Smearing bounds for an electron gas in two bands

Point charges Z fill space on a rigid background of charge density −3/(4πr_s³), with Coulomb forces, in Hartree units. We bound the ground-state energy per particle, ε, at r_s = 0.2, 1, 10 and 100.

Species | Fixed share | Z | Principal masses | Statistics
A | 0.4 | 1 | 1, 1, 2 | Fermi, four flavours
B | 0.6 | 1 | 3, 3, 15 | Fermi, twelve flavours

Bounds are rounded outwards (lower ones down, upper ones up) unless marked ≈, and each species' trial energy is rounded up. Gaps come from the printed numbers.

Following Lieb and Narnhofer, smear each charge over a radius R, with a share Q(y) of it within yR. By Newton's theorem that lowers the repulsion, and with the self-energies Z²α/R added the electrostatic energy is positive. Here α = (1 + ∫₀¹Q²/y² dy)/2. The background costs ZβR²/(2r_s³) more, with β = ∫₀¹y² dQ. The best R = r_s∛(Zα/β) bounds the potential energy by −cZ^(5/3)/r_s, where c = (3/2)∛(α²β).

(a) The density ∝ y²(1 − y²) has Q = (7/2)y⁵ − (5/2)y⁷, so Q²/y² = (49/4)y⁸ − (35/2)y¹⁰ + (25/4)y¹². Then 2α = 1 + 49/36 − 35/22 + 25/52 = 1610/1287, and β = 5/2 − 35/18 = 5/9. So ∛(α/β) = 1.040 and c ≤ 0.9019.

(b) The density ∝ y³(1 + y²)(1 − y) has Q = (84/19)y⁶ − (72/19)y⁷ + (63/19)y⁸ − (56/19)y⁹, so Q²/y² = (7056/361)y¹⁰ − (12096/361)y¹¹ + (15768/361)y¹² − (18480/361)y¹³ + (12033/361)y¹⁴ − (7056/361)y¹⁵ + (3136/361)y¹⁶. Then 2α = 1 + 7056/3971 − 1008/361 + 15768/4693 − 1320/361 + 4011/1805 − 441/361 + 3136/6137 = 5263701/4387955, and β = 63/19 − 56/19 + 252/95 − 504/209 = 637/1045. So ∛(α/β) = 0.9946 and c ≤ 0.9046.

(c) The density ∝ (1 + 3y²)(1 − y⁵) has Q = (40/61)y³ + (72/61)y⁵ − (15/61)y⁸ − (36/61)y¹⁰, so Q²/y² = (1600/3721)y⁴ + (5760/3721)y⁶ + (5184/3721)y⁸ − (1200/3721)y⁹ − (5040/3721)y¹¹ − (5184/3721)y¹³ + (225/3721)y¹⁴ + (1080/3721)y¹⁶ + (1296/3721)y¹⁸. Then 2α = 1 + 320/3721 + 5760/26047 + 576/3721 − 120/3721 − 420/3721 − 2592/26047 + 15/3721 + 1080/63257 + 1296/70699 = 10573140/8413181, and β = 24/61 + 360/427 − 12/61 − 30/61 = 234/427. So ∛(α/β) = 1.047 and c ≤ 0.9006.

The uniform ball has α = β = 3/5 and c = 9/10, the best of these. Ideal Fermi seas, with the masses' geometric mean, bound the kinetic energy by (0.4 × 0.29993 + 0.6 × 0.046405)/r_s² ≈ 0.14782/r_s². From above, fermions take the best of a Fermi sea, a polarized one and a polarized determinant of Gaussians on a bcc lattice. The species are either mixed but independent, or apart in neutral domains, and the table has each one's energy per particle.

r_s | 0.2 | 1 | 10 | 100
ε ≥, (a) | −0.814 | −0.7541 | −0.08872 | −0.009005
ε ≥, (b) | −0.828 | −0.7568 | −0.08899 | −0.009032
ε ≥, (c) | −0.808 | −0.7528 | −0.08859 | −0.008992
ε ≥, uniform balls | −0.805 | −0.7522 | −0.08853 | −0.008986
A mixed | 6.173 (sea) | 0.0348 (sea) | −0.03877 (crystal) | −0.005732 (crystal)
B mixed | 0.154 (sea) | −0.2176 (polarized) | −0.05737 (crystal) | −0.006981 (crystal)
ε ≤, mixed | 2.562 | −0.1166 | −0.04993 | −0.006481
A apart | 12.013 (sea) | 0.1927 (sea) | −0.04658 (crystal) | −0.007588 (crystal)
B apart | 0.438 (sea) | −0.2045 (polarized) | −0.06614 (crystal) | −0.008216 (crystal)
ε ≤, apart | 5.068 | −0.0456 | −0.05831 | −0.007964
best gap/(0.9/r_s) | 75% | 71% | 34% | 11%